Band minimum with Rashba spin–orbit coupling and a Zeeman term, in an oblique lattice with plane group p2

A spin-½ particle in the infinite plane has H = p² + 0.5 p₁σy − 0.5 p₂σx + 0.05 σz + V, where p₁ and p₂ are the components of −i∇ along ∇x and across it (on the side of ∇y), and

V = 0.3 C₁ − 0.2 C₂
C₁ = cos x
C₂ = cos y

The coordinates are the phases bᵢ·r of the cell's reciprocal basis, so ∇² = ∂x² + 0.5∂x∂y + 2∂y², with energies in units of ħ²b₁²/2m. Reciprocal vectors G = (h, j) have integer entries, and |G|² = h² + 0.5hj + 2j². Bound its least energy E₁ over all Bloch vectors. Γ is the point k = 0.

Bounds are rounded outwards (lower ones down, upper ones up), and squared distances are rounded up. Percentages come from the printed numbers.

Term by term, V ≥ v = −(0.3×1 + 0.2×1) = −0.5. First bound E₀, the least energy of p² + V, whose eigenfunction is positive and so fully symmetric.

function | t = p² | mean square
f₁ = 1 | 0 | 1
f₂ = cos x | 1 | 1/2
f₃ = cos y | 2 | 1/2
f₄ = cos(x − y) | 2.5 | 1/2
f₅ = cos(x + y) | 3.5 | 1/2
f₆ = cos 2x | 4 | 1/2

C₁f₁ = f₂
C₂f₁ = f₃
Vf₁ = 0.3 f₂ − 0.2 f₃
C₁f₂ = (1/2) f₁ + (1/2) f₆
C₂f₂ = (1/2) f₄ + (1/2) f₅
Vf₂ = 0.15 f₁ − 0.1 f₄ − 0.1 f₅ + 0.15 f₆

Orthogonal to f₁ and f₂, p² + V ≥ t + v ≥ 2 − 0.5 = 1.5. So E = −0.057 is a lower bound if the Schur complement of p² + V − E on f₁ and f₂ is nonnegative. Each other function lowers that by at most the product of its couplings over t + v − E, which leaves [[a, b], [b, c]], with
a = 0.057 − 0.02/1.557 ≥ 0.0441
c = 0.5285 − 0.005/2.057 − 0.005/3.057 − 0.01125/3.557 ≥ 0.5212
b = 0.15
As a > 0 and ac ≥ b², E₀ ≥ −0.057. From above, f₁ + u f₂ has energy (0.3 u + 0.5 u²)/(1 + 0.5 u²), and u = −0.29 gives E₀ ≤ −0.043. More functions give −0.05334 ≤ E₀ ≤ −0.05333.

Without V the least energy is min [p² − √(0.25 p² + 0.0025)] = −0.0725, so E₁ ≥ −0.5725. Multiplying the minimizing spinor plane wave by that eigenfunction gives E₁ ≤ E₀ − 0.0725 ≤ −0.1258. Completing squares, H = (p₁ + 0.25σy)² + (p₂ − 0.25σx)² − 0.125 + 0.05σz + V. A gauge field, even a matrix one, can't bring the kinetic energy below that of the spinor's modulus, so this diamagnetic inequality gives E₁ ≥ E₀ − 0.125 − 0.05 ≥ −0.2284. Or give a share s of p² to the spin terms and the rest to V, and add the two parts' least energies. These rows include the best of s = 0.1, 0.2, …, 0.9:

s | spin part ≥ | lattice part ≥ | E₁ ≥
0.4 | −0.1603 | −0.0849 | −0.2452
0.6 | −0.1102 | −0.1182 | −0.2284
0.8 | −0.0862 | −0.1877 | −0.2739

V's symmetries, with the spin turned to match, leave 1/2 of the zone, a polygon with corners (4/31, −16/31), (−4/31, 16/31), (19/31, −14/31), (12/31, 14/31) and (12/31, −17/31). Keep 78 spinor waves, and use H ≥ p² − 0.5 |p| − 0.55 on the rest, with |p| ≥ |G| − max |k|, in a Schur complement at energy 0.7, to get a lower matrix. Cut the domain into cells, and let μ be the lower matrix's least eigenvalue at k, which is at most the lowest band there. For any point c, μ − |k − c|² is concave in k, so its least value at the corners bounds the whole cell. With rounded entries, eight triangles give E₁ ≥ −0.1949:

corners | μ there | c | squared distance to c | least difference
(0, 0), (−4/31, 16/31), (12/31, 14/31) | −0.1156, 0.0628, 0.0812 | (0.11, 0.17) | 0.0793, 0.2554, 0.2745 | −0.1949
(4/31, −16/31), (0, 0), (8/31, −1/31) | 0.0628, −0.1156, −0.1304 | (0.16, −0.17) | 0.2460, 0.0698, 0.0544 | −0.1854
(4/31, −16/31), (19/31, −14/31), (8/31, −1/31) | 0.0628, 0.0812, −0.1304 | (0.22, −0.18) | 0.2496, 0.2486, 0.0480 | −0.1868
(4/31, −16/31), (19/31, −14/31), (12/31, −17/31) | 0.0628, 0.0812, 0.0812 | (0.35, −0.49) | 0.0531, 0.0772, 0.0072 | 0.0040
(8/31, −1/31), (0, 0), (6/31, 7/31) | −0.1304, −0.1156, −0.1134 | (0.16, 0.08) | 0.0294, 0.0448, 0.0461 | −0.1604
(8/31, −1/31), (6/31, 7/31), (12/31, 14/31) | −0.1304, −0.1134, 0.0812 | (0.3, 0.11) | 0.0453, 0.0320, 0.2559 | −0.1757
(8/31, −1/31), (1/2, 0), (12/31, 14/31) | −0.1304, −0.0950, 0.0812 | (0.3, 0.11) | 0.0453, 0.0532, 0.2559 | −0.1757
(8/31, −1/31), (19/31, −14/31), (1/2, 0) | −0.1304, 0.0812, −0.0950 | (0.36, −0.13) | 0.0246, 0.2302, 0.0625 | −0.1575

Ritz's value at about (0.075, −0.159), found by the bisection below, gives E₁ ≤ −0.135616. The slack is the distance to the best upper bound, as a share of E₀ − E₁ ≈ 0.0823. Now bisect the worst cell repeatedly, each half keeping its parent's bound if that is better. Here the corner values and distances aren't rounded.

method | E₁ ≥ | slack | time
diamagnetic | −0.2284 | 113% | –
sharing, s = 0.6 | −0.2284 | 113% | –
three triangles | −0.4656 | 401% | 21 ms
eight triangles | −0.1942 | 71% | 85 ms
30 triangles | −0.1464 | 13% | 0.3 s
120 triangles | −0.13573 | 0.14% | 1.5 s
500 triangles | −0.135617 | 0.0012% | 5.9 s

So −0.135617 ≤ E₁ ≤ −0.135616. At Γ the band is at least −0.1156, so the minimum isn't there. The spin terms gain between 1.13 and 1.14 times what they do without V. At other couplings:

spin–orbit terms times | E₀ − E₁ | without V | a near-best k
0.5 | [0.0526, 0.0527] | 0.0500 | (0, 0)
1 | [0.0822, 0.0823] | 0.0725 | (0.08, −0.16)
1.5 | [0.1715, 0.1717] | 0.1451 | (0.41, −0.19)